Two-electron density-matrix bounds for PtCH₂⁺, (11e, 7o)

The model geometry is planar C2v, with these bond lengths in Å: Pt–C 1.82; each C–H 1.12. Angle: H1–C–H2 120°. H is the Coulomb Hamiltonian of 11 electrons in the 7 natural orbitals of a ²A₁ CASSCF/def2-SVP (core potential on Pt) solution, with 7 inner orbitals (4 a₁, 1 b₁, 2 b₂) kept full. This finite model is defined by its integrals in double precision, and its lower bounds say nothing about the continuum.

Orbitals (C2v labels; main atomic weights):
1 (a₂), 2 (b₂): Pt 5d
3 (a₁): σ(C–H); C 2s 55%, H 1s 37%
4 (a₁): σ(Pt–C); C 2p 49%, Pt 5d 37%
5 (b₁): π(Pt–C); Pt 5d 77%, C 2p 23%
6 (a₁): mixed; Pt 5d 52%, Pt 6s 26%
7 (b₁): π*(Pt–C); C 2p 74%, Pt 5d 22%

The determinant Φ with occupations |2222210⟩ and unpaired spins up lies at −157.0649 hartree. E is H's lowest doublet eigenvalue, in millihartree (mEh) from there, and −E will be called the correlation energy. How closely does each positivity condition bound E, and what does it forbid?

Energy bounds are rounded outwards (lower ones down, upper ones up). The gaps and percentages that follow come from the printed numbers, and are rounded up where marked ≤ and down where marked ≥.

⟨H⟩ is linear in the one- and two-electron density matrices (the moments), so its minimum under conditions that every state obeys is a lower bound, here certified in interval arithmetic. The minimizing moments are called the optimum. With annihilators a, occupations n = a†a and their total N, ⟨B†B⟩ ≥ 0 for any linear combination B of monomials aa (D), a†a† (Q) or a†a (G). For aaa (T1) or a†aa (T2), the three-electron terms cancel in ⟨B†B + BB†⟩ ≥ 0. With S_z = S = 1/2, the sum rules are ⟨X(N↑ − 6)⟩ = ⟨X(N↓ − 5)⟩ = ⟨XS₊⟩ = 0 for X = 1 or a†a. They fix 15 ↑↑, 30 ↑↓ and 10 ↓↓ electron pairs, and 0, 2 and 1 hole pairs. The 493 distinct moments fill blocks of these sizes.
operators | A₁ | A₂ | B₁ | B₂
D, Q, ΔS_z = 0 | 15 | 10 | 14 | 10
D, Q, ΔS_z = ±1 | 4 | 5 | 7 | 5
G, ΔS_z = 0 | 30 | 20 | 28 | 20
G, ΔS_z = ±1 | 15 | 10 | 14 | 10
T1, ΔS_z = ±1/2 | 36 | 36 | 39 | 36
T1, ΔS_z = ±3/2 | 6 | 10 | 9 | 10
T2, ΔS_z = ±1/2 | 129 | 115 | 131 | 115
T2, ΔS_z = ±3/2 | 36 | 36 | 39 | 36

H couples Φ by V = 128 mEh to a function with occupations |2222012⟩ that lies Δ = 622 above it, so those two alone reach about Δ/2 − √(V² + Δ²/4) = −25. Full CI (30 ²A₁ functions) gives a state Ψ with the leading weights |2222210⟩ 0.947, |2222012⟩ 0.031, |2221121⟩ 0.016, |1122221⟩ 0.0019, |2202212⟩ 0.0012, |2221022⟩ 0.00097 and occupations 1.998, 1.998, 1.997, 1.981, 1.919, 1.020, 0.088. Ψ proves E ≤ −38.7763 and is numerically exact, so a lower bound's gap to that is its own slack. Among cheaper upper bounds, CISD (20 functions) gives −37.83, with excitations counted by orbital occupations.

In the ladder, Pauli caps each spin orbital at one electron. An eigenvalue is the least value of a condition's mean square over B with coefficients of norm 1, and the last column has those below −10⁻⁵ of the next two conditions, at each optimum.
conditions | E ≥ | gap | gap over −E | seconds | eigenvalues
D | −7736 | 7697.2237 | 19850% | 0.08 | Q −4.5, G −25
D+Pauli | −4939 | 4900.2237 | 12637% | 0.07 | Q −1.0, G −8.5
DQ | −95.3 | 56.5237 | 146% | 0.1 | G −0.26, T1 −0.26
DG | −55.03 | 16.2537 | 42% | 0.2 | Q −0.076, T1 −0.040
DQG | −40.506 | 1.7297 | 4.5% | 0.2 | T1 −0.010, T2 −0.011
DQG+T1 | −39.200 | 0.4237 | 1.1% | 0.5 | T2 −0.0023
DQG+T2 | −38.7764 | 0.0001 | ≤ 0.00026% | 3.1 | –
DQG+T1+T2 | −38.7764 | 0.0001 | ≤ 0.00026% | 3.0 | –

D alone lets orbital 3 [σ(C–H)] hold 5.34 electrons, and Pauli closes 36% of the D gap.

The D+Pauli optimum violates Q, for example on orbital 1 [Pt 5d]. For B = a†₁↑a†₁↓, B†B = (1−n₁↑)(1−n₁↓) = 1 − n₁↑ − n₁↓ + n₁↑n₁↓ has the rounded mean 0.000 in Ψ, but −1.000 in that optimum. In all, Q closes 99% of the D+Pauli gap. Imposing this inequality alone gives E ≥ −4776, or 3.4% of the gain from Q.

The DQ optimum violates G, for example on orbitals 4 [σ(Pt–C)], 5 [π(Pt–C)], 6 [mixed] and 7 [π*(Pt–C)]. Take B₁ = a†₇↓a₅↓, B₂ = a†₄↓a₆↓ and B₃ = a†₅↑a₇↑.
rounded mean of | Ψ | DQ
B₁†B₁ = n₅↓(1−n₇↓) = n₅↓ − n₅↓n₇↓ | 0.958 | 0.869
B₂†B₂ = (1−n₄↓)n₆↓ = n₆↓ − n₄↓n₆↓ | 0.017 | 0.130
B₃†B₃ = (1−n₅↑)n₇↑ = n₇↑ − n₅↑n₇↑ | 0.042 | 0.130
B₁†B₂ = a†₅↓a₇↓a†₄↓a₆↓ = a†₄↓a†₅↓a₇↓a₆↓ | 0.073 | 0.318
B₁†B₃ = a†₅↓a₇↓a†₅↑a₇↑ = a†₅↑a†₅↓a₇↓a₇↑ | −0.171 | −0.315
B₂†B₃ = a†₆↓a₄↓a†₅↑a₇↑ = −a†₅↑a†₆↓a₇↑a₄↓ | −0.013 | 0.003
For B = B₁ − 2B₂ + 2B₃, the last column gives ⟨B†B⟩ = 0.869 + 4×0.130 + 4×0.130 − 4×0.318 − 4×0.315 − 8×0.003 = −0.647, against 0.322 in Ψ. In all, G closes 97% of the DQ gap. Imposing this 3×3 block alone gives E ≥ −83.8, or 21% of the gain from G. All of G on these 4 orbitals gives E ≥ −43.76, or 94% of that gain.

The DG optimum violates Q, for example on orbitals 1, 2 [Pt 5d]. For B = a†₁↓a†₂↓, B†B = (1−n₁↓)(1−n₂↓) = 1 − n₁↓ − n₂↓ + n₁↓n₂↓ has the mean 0.001 in Ψ, but −0.020 in that optimum. In all, Q closes 89% of the DG gap. Imposing this inequality alone gives E ≥ −54.75, or 1.9% of the gain from Q. All of Q on these 2 orbitals gives E ≥ −54.56, or 3.2% of that gain.

The DQG optimum violates T1, for example on orbitals 4 [σ(Pt–C)], 5 [π(Pt–C)], 6 [mixed] and 7 [π*(Pt–C)]. Take B₁ = a₅↓a₅↑a₄↓, B₂ = a₇↓a₇↑a₆↓, B₃ = a₇↓a₇↑a₄↓ and B₄ = a₇↑a₅↓a₄↓, with {B₁†, B₂} = 0 (braces are anticommutators).
rounded mean of | Ψ | DQG
{B₁†, B₁} = n₄↓n₅↑n₅↓ + (1−n₄↓)(1−n₅↑)(1−n₅↓) = 1 − n₄↓ − n₅↑ − n₅↓ + n₄↓n₅↑ + n₄↓n₅↓ + n₅↑n₅↓ | 0.9511 | 0.9468
{B₂†, B₂} = n₆↓n₇↑n₇↓ + (1−n₆↓)(1−n₇↑)(1−n₇↓) | 0.9480 | 0.9445
{B₃†, B₃} = n₄↓n₇↑n₇↓ + (1−n₄↓)(1−n₇↑)(1−n₇↓) | 0.0329 | 0.0351
{B₄†, B₄} = n₄↓n₅↓n₇↑ + (1−n₄↓)(1−n₅↓)(1−n₇↑) | 0.0086 | 0.0104
{B₁†, B₃} = [n₄↓ + (1−n₄↓)]a†₅↑a†₅↓a₇↓a₇↑ = a†₅↑a†₅↓a₇↓a₇↑ | −0.1711 | −0.1752
{B₁†, B₄} = −[n₄↓n₅↓ − (1−n₄↓)(1−n₅↓)]a†₅↑a₇↑ = (1 − n₄↓ − n₅↓)a†₅↑a₇↑ | −0.0086 | −0.0128
{B₂†, B₃} = [n₇↑n₇↓ − (1−n₇↑)(1−n₇↓)]a†₆↓a₄↓ = −(1 − n₇↑ − n₇↓)a†₆↓a₄↓ | 0.0119 | 0.0029
{B₂†, B₄} = −[n₇↑ + (1−n₇↑)]a†₆↓a†₇↓a₅↓a₄↓ = −a†₆↓a†₇↓a₅↓a₄↓ | −0.0729 | −0.0918
{B₃†, B₄} = −[n₄↓n₇↑ − (1−n₄↓)(1−n₇↑)]a†₇↓a₅↓ = (1 − n₄↓ − n₇↑)a†₇↓a₅↓ | 0.0011 | 0.0091
For B = B₁ − B₂ + 6B₃ − 7B₄, the last column gives ⟨B†B + BB†⟩ = 0.9468 + 0.9445 + 36×0.0351 + 49×0.0104 − 12×0.1752 + 14×0.0128 − 12×0.0029 − 14×0.0918 − 84×0.0091 = −0.3431, against 0.3163 in Ψ. In all, T1 closes 76% of the DQG gap. Imposing this 4×4 block alone gives E ≥ −40.231, or 21% of the gain from T1. All of T1 on these 4 orbitals gives E ≥ −39.806, or 54% of that gain.

The DQG optimum violates T2, for example on orbitals 4 [σ(Pt–C)], 5 [π(Pt–C)], 6 [mixed] and 7 [π*(Pt–C)]. Take B₁ = a†₇↑a₅↓a₄↓ and B₂ = a†₅↑a₆↓a₅↓.
rounded mean of | Ψ | DQG
{B₁†, B₁} = n₄↓n₅↓(1−n₇↑) + (1−n₄↓)(1−n₅↓)n₇↑ = n₇↑ + n₄↓n₅↓ − n₄↓n₇↑ − n₅↓n₇↑ | 0.9484 | 0.9440
{B₂†, B₂} = (1−n₅↑)n₅↓n₆↓ + n₅↑(1−n₅↓)(1−n₆↓) | 0.0102 | 0.0113
{B₁†, B₂} = [n₅↓ + (1−n₅↓)]a†₄↓a†₅↑a₇↑a₆↓ = a†₄↓a†₅↑a₇↑a₆↓ | 0.0977 | 0.1120
In the last column the cross term's size exceeds the Cauchy–Schwarz limit √(0.9440×0.0113) = 0.1033. For B = B₁ − 7B₂, ⟨B†B + BB†⟩ = 0.9440 + 49×0.0113 − 14×0.1120 = −0.0703, against 0.0804 in Ψ. In all, T2 closes 99.99% of the DQG gap. Imposing this 2×2 block alone gives E ≥ −40.451, or 3.2% of the gain from T2. All of T2 on these 4 orbitals gives E ≥ −39.062, or 83% of that gain.

The DQG+T1 optimum violates T2, for example on orbitals 4 [σ(Pt–C)], 5 [π(Pt–C)], 6 [mixed] and 7 [π*(Pt–C)]. Take B₁ = a†₅↑a₇↓a₆↓ and B₂ = a†₅↑a₅↓a₄↓.
rounded mean of | Ψ | DQG+T1
{B₁†, B₁} = (1−n₅↑)n₆↓n₇↓ + n₅↑(1−n₆↓)(1−n₇↓) = n₅↑ − n₅↑n₆↓ − n₅↑n₇↓ + n₆↓n₇↓ | 0.9478 | 0.9464
{B₂†, B₂} = n₄↓(1−n₅↑)n₅↓ + (1−n₄↓)n₅↑(1−n₅↓) | 0.0058 | 0.0051
{B₁†, B₂} = [(1−n₅↑) + n₅↑]a†₆↓a†₇↓a₅↓a₄↓ = a†₆↓a†₇↓a₅↓a₄↓ | 0.0729 | 0.0730
In the last column the cross term's size exceeds the Cauchy–Schwarz limit √(0.9464×0.0051) = 0.0695. For B = B₁ − 11B₂, ⟨B†B + BB†⟩ = 0.9464 + 121×0.0051 − 22×0.0730 = −0.0425, against 0.0458 in Ψ. In all, T2 closes 99.98% of the DQG+T1 gap. Imposing this 2×2 block alone gives E ≥ −39.177, or 5.4% of the gain from T2. All of T2 on these 4 orbitals gives E ≥ −38.9611, or 56% of that gain.

The optima's moments, here and above, are uncertified. In this selection, n with no arrow counts both spins, and S is an orbital's spin.
rounded mean of | Ψ | DQG+T1+T2 | DQG+T1 | DQG | DQ
n₁ | 1.998 | 1.998 | 1.995 | 1.997 | 1.998
n₂ | 1.998 | 1.998 | 1.996 | 1.998 | 1.999
n₃ | 1.997 | 1.997 | 1.996 | 1.996 | 1.985
n₄ | 1.981 | 1.981 | 1.981 | 1.974 | 1.870
n₅ | 1.919 | 1.919 | 1.919 | 1.908 | 1.740
n₆ | 1.020 | 1.020 | 1.023 | 1.028 | 1.146
n₇ | 0.088 | 0.088 | 0.090 | 0.099 | 0.262
a†₇↑a†₇↓a₅↓a₅↑ | −0.171 | −0.171 | −0.173 | −0.175 | −0.315
a†₇↑a†₇↓a₃↓a₃↑ | −0.034 | −0.034 | −0.038 | −0.035 | −0.028
a†₇↑a†₇↓a₄↓a₄↑ | −0.020 | −0.020 | −0.020 | −0.018 | −0.008
S₅·S₇ | −0.011 | −0.011 | −0.011 | −0.014 | −0.021

So −38.7764 ≤ E ≤ −38.7763. CISD provably holds at least 37.83/40.506 ≥ 93.3% of the correlation energy by DQG, and 37.83/38.7764 ≥ 97.5% by DQG+T1+T2.